Certified correlations of the spin-½ Heisenberg chain with a Dzyaloshinskii–Moriya term

Each site n ∈ ℤ has a spin Sₙ of length ½ (ħ = 1), and

H = Σₙ [Sₙ·Sₙ₊₁ + 0.5 (SᶻₙSˣₙ₊₁ − SˣₙSᶻₙ₊₁)].

Bound the mean of O = SᶻₙSᶻₙ₊₁, averaged over n, in every ground state, and then other correlations.

Bounds, including those on probabilities, are rounded outwards (lower ones down, upper ones up). Widths and probabilities come from the printed bounds.

The spectrum of O runs from −0.25 to 0.25. A matrix-product state of bond dimension χ = 48 has energy at most U = −0.4783 per site. A ground state of H is a trial state for H + tΣₙO, so if that operator's energy is at least L(t), then t⟨O⟩ ≥ L(t) − U.

For t = 2, that operator is the sum of the translates of

K = 0.5 S₁·S₂ + 0.5 S₂·S₃ + 0.25 (Sᶻ₁Sˣ₂ − Sˣ₁Sᶻ₂) + 0.25 (Sᶻ₂Sˣ₃ − Sˣ₂Sᶻ₃) + Sᶻ₁Sᶻ₂ + Sᶻ₂Sᶻ₃.

The lowest of the 8 levels of K is −0.9087. The lowest is a root of 256λ⁴ − 184λ² + 26λ + 1. So ⟨O⟩ ≥ (−0.909 + 0.4783)/2 ≥ −0.216.

For t = −2, take

K = 0.5 S₁·S₂ + 0.5 S₂·S₃ + 0.25 (Sᶻ₁Sˣ₂ − Sˣ₁Sᶻ₂) + 0.25 (Sᶻ₂Sˣ₃ − Sˣ₂Sᶻ₃) − Sᶻ₁Sᶻ₂ − Sᶻ₂Sᶻ₃.

The lowest of the 8 levels of K is −(1 + √3)/8 ≈ −0.3415. So ⟨O⟩ ≤ (−0.342 + 0.4783)/(−2) ≤ −0.068.

Averaged over translations, any state's density matrix on S₁…S₆ has equal marginals on its first and last five spins. Minimizing the energy over all such matrices, at round values of t picked with hindsight from the optimization below, gives:

t | L(t) | ⟨O⟩
−2 | −0.322 | ≤ −0.078
−1 | −0.379 | ≤ −0.099
−0.5 | −0.438 | ≤ −0.080
0.5 | −0.578 | ≥ −0.200
1 | −0.656 | ≥ −0.178
2 | −0.850 | ≥ −0.186

With t optimized for each side, and shown rounded, the interval closes as follows. Each row rests on separate certificates, which are not printed. At infinite t, H drops out, which leaves a bound on O alone, such as an end of its spectrum. Widths are fractions of the operator's spectral range.

cluster | L(0) | best t (lower, upper) | ⟨O⟩ | width | time
S₁S₂ | −0.810 | ∞, −2.04 | −0.25 to 0.011 | 52% | 0.02 s
S₁S₂S₃ | −0.540 | 1.4, −1.377 | −0.204 to −0.080 | 25% | 0.03 s
S₁…S₄ | −0.540 | 1.4, −1.377 | −0.204 to −0.080 | 25% | 0.03 s
S₁…S₅ | −0.505 | 1.3, −1.06 | −0.176 to −0.099 | 15% | 0.04 s
S₁…S₆ | −0.505 | 1.28, −1.04 | −0.176 to −0.099 | 15% | 0.2 s

Without any U, S₁…S₆ allows −0.25 to 0.25; with U = −0.24999 (χ = 1), −0.25 to 0.034; with U = −0.43 (χ = 2), −0.209 to −0.061; with U = −0.4751 (χ = 4), −0.178 to −0.096.

The same method bounds other means. The last two columns, from the density matrix that gives L(0) and from the trial state, are uncertified.

operator | spectral range | proved on S₁…S₆ | width | at L(0) | trial state
Sₙ·Sₙ₊₁ | 1 | −0.467 to −0.358 | 11% | −0.434 | −0.411
SᶻₙSˣₙ₊₁ − SˣₙSᶻₙ₊₁ | 1 | −0.240 to −0.024 | 22% | −0.141 | −0.134
SˣₙSˣₙ₊₁ | 0.5 | −0.176 to −0.099 | 15% | −0.141 | −0.134
SᶻₙSᶻₙ₊₁ | 0.5 | −0.176 to −0.099 | 15% | −0.141 | −0.134
SʸₙSʸₙ₊₁ | 0.5 | −0.195 to −0.105 | 18% | −0.151 | −0.143
SˣₙSˣₙ₊₂ | 0.5 | −0.020 to 0.107 | 25% | 0.044 | 0.039
SᶻₙSᶻₙ₊₂ | 0.5 | −0.020 to 0.107 | 25% | 0.044 | 0.039
SʸₙSʸₙ₊₂ | 0.5 | −0.014 to 0.142 | 31% | 0.061 | 0.053
SˣₙSˣₙ₊₃ | 0.5 | −0.100 to 0.077 | 35% | −0.014 | −0.010

These averages over n have consequences. The spins Sₙ and Sₙ₊₁ are entangled for at least some n, as −0.358 < −0.25, the limit for separable states, and form a singlet with mean probability 60.8 to 71.7%. The signs of ⟨SˣₙSˣₙ₊₂⟩, ⟨SᶻₙSᶻₙ₊₂⟩, ⟨SʸₙSʸₙ₊₂⟩ and ⟨SˣₙSˣₙ₊₃⟩ stay open.